Casimir bounds for V₈ as an 8-site fragment of the simple cubic lattice

Sites 1, 3, 6, 8 are V³⁺ (s = 1); sites 2, 4, 5, 7 are V⁴⁺ (s = 1/2). H = Σ J Sᵢ·Sⱼ over 8 bonds (model values, cm⁻¹):
J = 60 on 1–2, 2–3, 2–6, 3–7, 6–7, 7–8
J = 20 on 1–4, 5–8
Bound E₀, the lowest of its 1296 energies, by splitting H into solvable pieces.

Bounds are rounded outwards (lower ones down, upper ones up). Gaps, the slack and its shares come from the printed numbers.

If H is a sum of pieces, E₀ is at least the sum of their lowest eigenvalues. S(A) sums the spins on the sites A, so S(A)² = Σ s(s+1) + 2Σ Sᵢ·Sⱼ. Two such spins of sizes a and b, coupled to c (written a ⊗ b → c), have S(A)·S(B) = [c(c+1) − a(a+1) − b(b+1)]/2. Images are under the 4 symmetries generated by (3 6) and (1 8)(2 7)(4 5).

Minimizing each bond, E₀ ≥ −6×60×(1/2)×(1 + 1) − 2×20×(1/2)×(1 + 1) = −400. That would need S₂·S(1,3,6) = −3×1 = −3, below its minimum −2.

A star is a site with some of its neighbours. A linear program shares the couplings among stars:
  60 S₂·S(1,3,6) ≥ −60×(1/2)×(3 + 1) = −120; likewise S₇·S(3,6,8)
  20 S₁·S₄ ≥ −20×(1/2)×(1 + 1) = −20; likewise S₅·S₈
So E₀ ≥ −2×120 − 2×20 = −280. Bicliques such as S(2,7)·S(3,6) gain nothing.

Any state's mean energy bounds E₀ from above. A collinear state with 2, 4, 5, 7 down satisfies every bond and gives −6×30 − 2×10 = −200. In a coupled state Sᵢ acts as gᵢS(A) (projection theorem), with g = 1 at first. Joining A to B adds the energy K times the product S(A)·S(B), where K = Σ J gᵢgⱼ over the bonds between them:
  Align S(2,4) to 1: g = 1/2.
  Align S(3,6) to 2: g = 1/2.
  S₅ with S₈, 1/2 ⊗ 1 → 1/2: product (0.75 − 0.75 − 2)/2 = −1, K = 20, energy −20; g scales by (0.75 − 1)/0.75 = −1/3 and 4/3.
  S(3,6) with S(5,8), 2 ⊗ 1/2 → 5/2: product (8.75 − 6 − 0.75)/2 = 1, K = 0, energy 0; g scales by (6 + 1)/8.75 = 4/5 and 1/5.
  S(3,5,6,8) with S₇, 5/2 ⊗ 1/2 → 2: product (6 − 8.75 − 0.75)/2 = −1.75, K = 2×60×(2/5) + 60×(4/15) = 64, energy −112; g scales by (8.75 − 1.75)/6 = 7/6 and −1/6.
  S₁ with S(3,5,6,7,8), 1 ⊗ 2 → 3: product (12 − 2 − 6)/2 = 2, K = 0, energy 0; g scales by (2 + 2)/12 = 1/3 and 2/3.
  S(1,3,5,6,7,8) with S(2,4), 3 ⊗ 1 → 2: product (6 − 12 − 2)/2 = −4, K = 60×(1/3)×(1/2) + 20×(1/3)×(1/2) + 2×60×(14/45)×(1/2) = 32, energy −128.
So E₀ ≤ −20 − 112 − 128 = −260, with S = 2.

method | certified E₀ | relative gap to −271.08
8 bonds | ≥ −400.00 | 48%
+ 12 stars | ≥ −280.00 | 3.3%
+ 1 biclique | ≥ −280.00 | 3.3%
+ mixtures of S(A)², S(B)², S(A)·S(B) (0.1 s) | ≥ −280.00 | 3.3%
SDP, ⟨O†O⟩ ≥ 0 for O linear in the spins (13 moments, <0.1 s) | ≥ −489.90 | 81%
SDP, O quadratic (119 moments, 0.1 s) | ≥ −271.73 | 0.24%
collinear | ≤ −200.00 | 26%
coupled | ≤ −260.00 | 4.1%
diagonalization (blocks ≤ 76, <0.1 s) | −271.09 to −271.08 | 0

Uncertified ⟨Sᵢ·Sⱼ⟩, averaged over images, in the ground state (coupled state in brackets): −0.632 (−0.567) on 1–2, −0.912 (−0.833) on 1–4, −0.661 (−0.661) on 2–3. The last split's slack, −271.08 + 280 = 8.92, divides among its pieces by how far their means in that state (from unrounded correlations) exceed their minima:
piece | mean | minimum | share with images
60 S₂·S(1,3,6) | −117.3 | −120 | 61%
20 S₁·S₄ | −18.24 | −20 | 39%

Diagonalization finds S = 2 for the ground state. It puts other total spins, led by 3, above −246.42, so at least 24.66 cm⁻¹ higher.